Symmetry sectors of the spin-1/2 XXZ model on the complete graph of five sites

The bonds ⟨ij⟩ are 1–2, 1–3, 1–4, 1–5, 2–3, 2–4, 2–5, 3–4, 3–5, 4–5. H = Σ J [SᵢˣSⱼˣ + SᵢʸSⱼʸ + Δ SᵢᶻSⱼᶻ], in the sector whose total Sᶻ is N below its maximum. Enclose the lowest eigenvalue E₀, and find its symmetry, for
  (a) N = 2; J = 4; Δ = −2
  (b) N = 2; J = 4; Δ = 1
  (c) N = 2; J = 4; Δ = 4
  (d) N = 2; J = 4; Δ = 2

(a) Split the 10 states by their signs under the site swap (1 2)(3 4) and the site swap (1 3)(2 4). In a sector, the amplitudes of a few configurations fix the rest, and each row below gives Hψ at one of them.

Sector (+ +), on ↓↓↑↑↑, ↓↑↓↑↑, ↓↑↑↓↑, ↓↑↑↑↓: [[4, 4, 4, 4], [4, 4, 4, 4], [4, 4, 4, 4], [2, 2, 2, 10]]. Its characteristic polynomial is x⁴ − 22x³ + 96x² = x²(x − 16)(x − 6). The lowest root is 0.

Sector (+ −), on ↓↓↑↑↑, ↓↑↑↑↓: [[4, 4], [2, 2]]. Its polynomial is x² − 6x = x(x − 6). The lowest root is 0.

Sector (− +), on ↓↑↓↑↑, ↓↑↑↑↓: [[4, 4], [2, 2]]. Its polynomial is that of (+ −).

Sector (− −), on ↓↑↑↓↑, ↓↑↑↑↓: [[4, 4], [2, 2]]. Its polynomial is that of (+ −).

So E₀ = 0, in sectors (+ +), (+ −), (− +) and (− −).

(b) Split the 10 states by their signs under the site swap (1 2)(3 4) and the site swap (1 3)(2 4).

Sector (+ +), on ↓↓↑↑↑, ↓↑↓↑↑, ↓↑↑↓↑, ↓↑↑↑↓: [[−2, 4, 4, 4], [4, −2, 4, 4], [4, 4, −2, 4], [2, 2, 2, 4]]. Its polynomial is x⁴ + 2x³ − 84x² − 360x = x(x − 10)(x + 6)². The lowest root is −6.

Sector (+ −), on ↓↓↑↑↑, ↓↑↑↑↓: [[−2, 4], [2, −4]]. Its polynomial is x² + 6x = x(x + 6). The lowest root is −6.

Sector (− +), on ↓↑↓↑↑, ↓↑↑↑↓: [[−2, 4], [2, −4]]. Its polynomial is that of (+ −).

Sector (− −), on ↓↑↑↓↑, ↓↑↑↑↓: [[−2, 4], [2, −4]]. Its polynomial is that of (+ −).

So E₀ = −6, in sectors (+ +), (+ −), (− +) and (− −).

(c) Split the 10 states by their signs under the site swap (1 2)(3 4) and the site swap (1 3)(2 4).

Sector (+ +), on ↓↓↑↑↑, ↓↑↓↑↑, ↓↑↑↓↑, ↓↑↑↑↓: [[−8, 4, 4, 4], [4, −8, 4, 4], [4, 4, −8, 4], [2, 2, 2, −2]]. Its polynomial is x⁴ + 26x³ + 168x² − 288x − 3456 = (x − 4)(x + 6)(x + 12)². The lowest root is −12.

Sector (+ −), on ↓↓↑↑↑, ↓↑↑↑↓: [[−8, 4], [2, −10]]. Its polynomial is x² + 18x + 72 = (x + 6)(x + 12). The lowest root is −12.

Sector (− +), on ↓↑↓↑↑, ↓↑↑↑↓: [[−8, 4], [2, −10]]. Its polynomial is that of (+ −).

Sector (− −), on ↓↑↑↓↑, ↓↑↑↑↓: [[−8, 4], [2, −10]]. Its polynomial is that of (+ −).

So E₀ = −12, in sectors (+ +), (+ −), (− +) and (− −).

(d) Split the 10 states by their signs under the site swap (1 2)(3 4) and the site swap (1 3)(2 4).

Sector (+ +), on ↓↓↑↑↑, ↓↑↓↑↑, ↓↑↑↓↑, ↓↑↑↑↓: [[−4, 4, 4, 4], [4, −4, 4, 4], [4, 4, −4, 4], [2, 2, 2, 2]]. Its polynomial is x⁴ + 10x³ − 48x² − 640x − 1024 = (x − 8)(x + 2)(x + 8)². The lowest root is −8.

Sector (+ −), on ↓↓↑↑↑, ↓↑↑↑↓: [[−4, 4], [2, −6]]. Its polynomial is x² + 10x + 16 = (x + 2)(x + 8). The lowest root is −8.

Sector (− +), on ↓↑↓↑↑, ↓↑↑↑↓: [[−4, 4], [2, −6]]. Its polynomial is that of (+ −).

Sector (− −), on ↓↑↑↓↑, ↓↑↑↑↓: [[−4, 4], [2, −6]]. Its polynomial is that of (+ −).

So E₀ = −8, in sectors (+ +), (+ −), (− +) and (− −).